Josephson array at offset charge 1/2 on the kagome lattice: moment bootstrap

On the infinite kagome lattice (corner-sharing triangles), each site has a phase θ and an integer charge n = −i∂/∂θ. A site has 4 neighbours. With ν = n − 1/2 and θ_ij = θ_i − θ_j,
H = ½ Σ ν_i² + 0.2 Σ_⟨ij⟩ ν_i ν_j − (1/3) Σ_⟨ij⟩ cos θ_ij.
Bound the ground-state energy per site, e.

Bounds and proved ranges are rounded outwards (lower ends down, upper ends up). Gaps come from the rounded bounds.

A first lower bound is an uncertainty relation. Let C + iS = (1/3) Σ_j exp i(θ − θ_j) around a site, so that C² + S² ≤ 16/9. For A = ν − i(5/4)S, A†A ≥ 0 reads ν² ≥ (5/4)C − (25/16)S². Using 2ν_i ν_j ≥ −ν_i² − ν_j², a site's energy is at least 0.1ν² − ½C ≥ (5/32)C² − (3/8)C − 5/18, so e ≥ −181/360. Using instead ν² ≥ 1/4 and C ≤ 4/3 gives −77/120.

Trial states give the upper bounds −0.157 from a mean-field product with ⟨n⟩ = 0.50 and |⟨exp iθ⟩| = 0.75; −0.182 from a product of clusters of 3 sites.

The bootstrap works with the moments of a large periodic lattice's ground state, which stays a ground state when averaged over the space group, complex conjugation, the global phase and (θ, ν) → (−θ, −ν). Let 1 be a neighbour of site 0, and average over the choices. Products are Weyl-ordered. Then
e = ½⟨ν²⟩ + 0.4⟨ν₀ν₁⟩ − (2/3)⟨cos(θ₀ − θ₁)⟩.
Minimizing this under constraints that the ground state obeys gives a lower bound. For any operators O, the matrix ⟨O†O′⟩ is positive (positivity), and ⟨[H, O]⟩ = 0 (stationarity). As no O can lower the energy, the matrix G(O, O′) = ½⟨O†[H, O′] + O′†[H, O]⟩ is positive too (stability). For example,
G(ν, ν) = (2/3)⟨cos(θ₀ − θ₁)⟩
G(exp(iθ), exp(iθ)) = 1/2

The first rung is positivity for the operators 1, ν₀, and ν_j and exp ±iθ_0j for the 4 neighbours j of site 0. Later rungs add stationarity and stability, which grow with the moments in use, and these groups of operators (not counting any that the first rung has):
phases (27 operators): exp iθ within three steps
far (28 operators): ν and exp iθ_ij on bonds with an end within one step
two-step (28 operators): exp iθ_ik for two-step paths ijk that contain site 0
doubles (44 operators): exp 2iθ_ij on bonds at site 0, and exp ±i(θ_ji + θ_jk) for paths ijk that contain site 0
kicks (26 operators): exp iθ_i times 1, ν_i, ν_j or exp iθ_ij on the same bonds
currents (16 operators): ν_i exp ±iθ_ij there
integers: ⟨O†N(N − 1)O′⟩ is positive for phase factors O, as N = n₀ or n₀ + n_j is a whole number
Each dual certificate is checked in interval arithmetic. Its residual is controlled by a priori bounds from ⟨ν²⟩ ≤ 9.0, which holds because e is at most the energy of n = 0.

Each row keeps the earlier constraints. Where there was a choice, the first column shows the gap that each candidate would leave, and the best was taken. Gaps to −0.182 are relative to the best trial state's gain over the state n = 0, which is 0.225 + 0.182 = 0.407.
gap if added | added | moments | largest matrix | e ≥ | gap | seconds (other candidates excluded)
– | first rung | 11 | 14 | −0.308 | 31% | 0.02
phases 31%, far 26%, two-step 26%, doubles 21%, kicks 21%, currents 21%, integers 31%, stationarity 31%, stability 31% | kicks | 33 | 26 | −0.268 | 21% | 0.04
phases 18%, far 17%, two-step 19%, doubles 21%, currents 21%, integers 21%, stationarity 21%, stability 19% | far | 66 | 42 | −0.253 | 17% | 0.07
phases 17%, two-step 17%, doubles 16%, currents 16%, integers 17%, stationarity 17%, stability 17% | currents | 87 | 58 | −0.247 | 16% | 0.08
phases 16%, two-step 15%, doubles 14%, integers 15%, stationarity 16%, stability 16% | doubles | 224 | 102 | −0.237 | 14% | 0.3
phases 14%, two-step 13%, integers 13%, stationarity 14%, stability 14% | two-step | 333 | 126 | −0.236 | 13% | 0.6
phases 13%, integers 13%, stationarity 13%, stability 13% | integers | 455 | 126 | −0.235 | 13% | 0.7
phases 13%, stationarity 13%, stability 13% | stationarity | 455 | 126 | −0.235 | 13% | 0.6
phases 13%, stability 13% | stability | 1133 | 126 | −0.233 | 13% | 5
– | phases | 1403 | 126 | −0.233 | 13% | 8
The last rung has 77 stationarity equations. Its gap is 14% without doubles, 14% without far and still 13% without any one of currents, stationarity, stability, two-step, phases, kicks or integers.

Some optimal moments of the first and last rungs follow. They are uncertified, and quantities at an optimum use their unrounded values. Extremizing a moment on the last rung, with the energy held below the best trial state's, proves a range for it. A dash marks a first-rung moment that isn't in e, or a range that wasn't calculated.
moment | first rung | last rung | proved range
⟨ν²⟩ | 0.33 | 0.47 | 0.36 to 0.67
⟨cos(θ₀ − θ₁)⟩ | 0.66 | 0.64 | 0.48 to 0.69
⟨ν₀ν₁⟩ | −0.08 | −0.11 | −0.20 to −0.03
⟨cos(2θ₀ − 2θ₁)⟩ | – | 0.158 | –
In all, −0.233 ≤ e ≤ −0.182. Fitted to the last rung's moments, the operator A ≈ ν₀ − 0.43i Σ_j sin θ_0j + 0.11i Σ_j sin 2θ_0j has ⟨A†A⟩ = 0.0013 before rounding, against 0.47 for its first term alone, so its square is a nearly tight constraint.

With kicks, far, currents, doubles and two-step added, at other Josephson couplings:
factor | e ≥ | trial state's e | ⟨ν²⟩
1/4 | −0.012 | 0.061 | −0.01 to 0.42
1/2 | −0.061 | −0.006 | 0.0008 to 0.56
2 | −0.690 | −0.622 | 0.37 to 1.22
4 | −1.728 | −1.633 | 0.62 to 1.80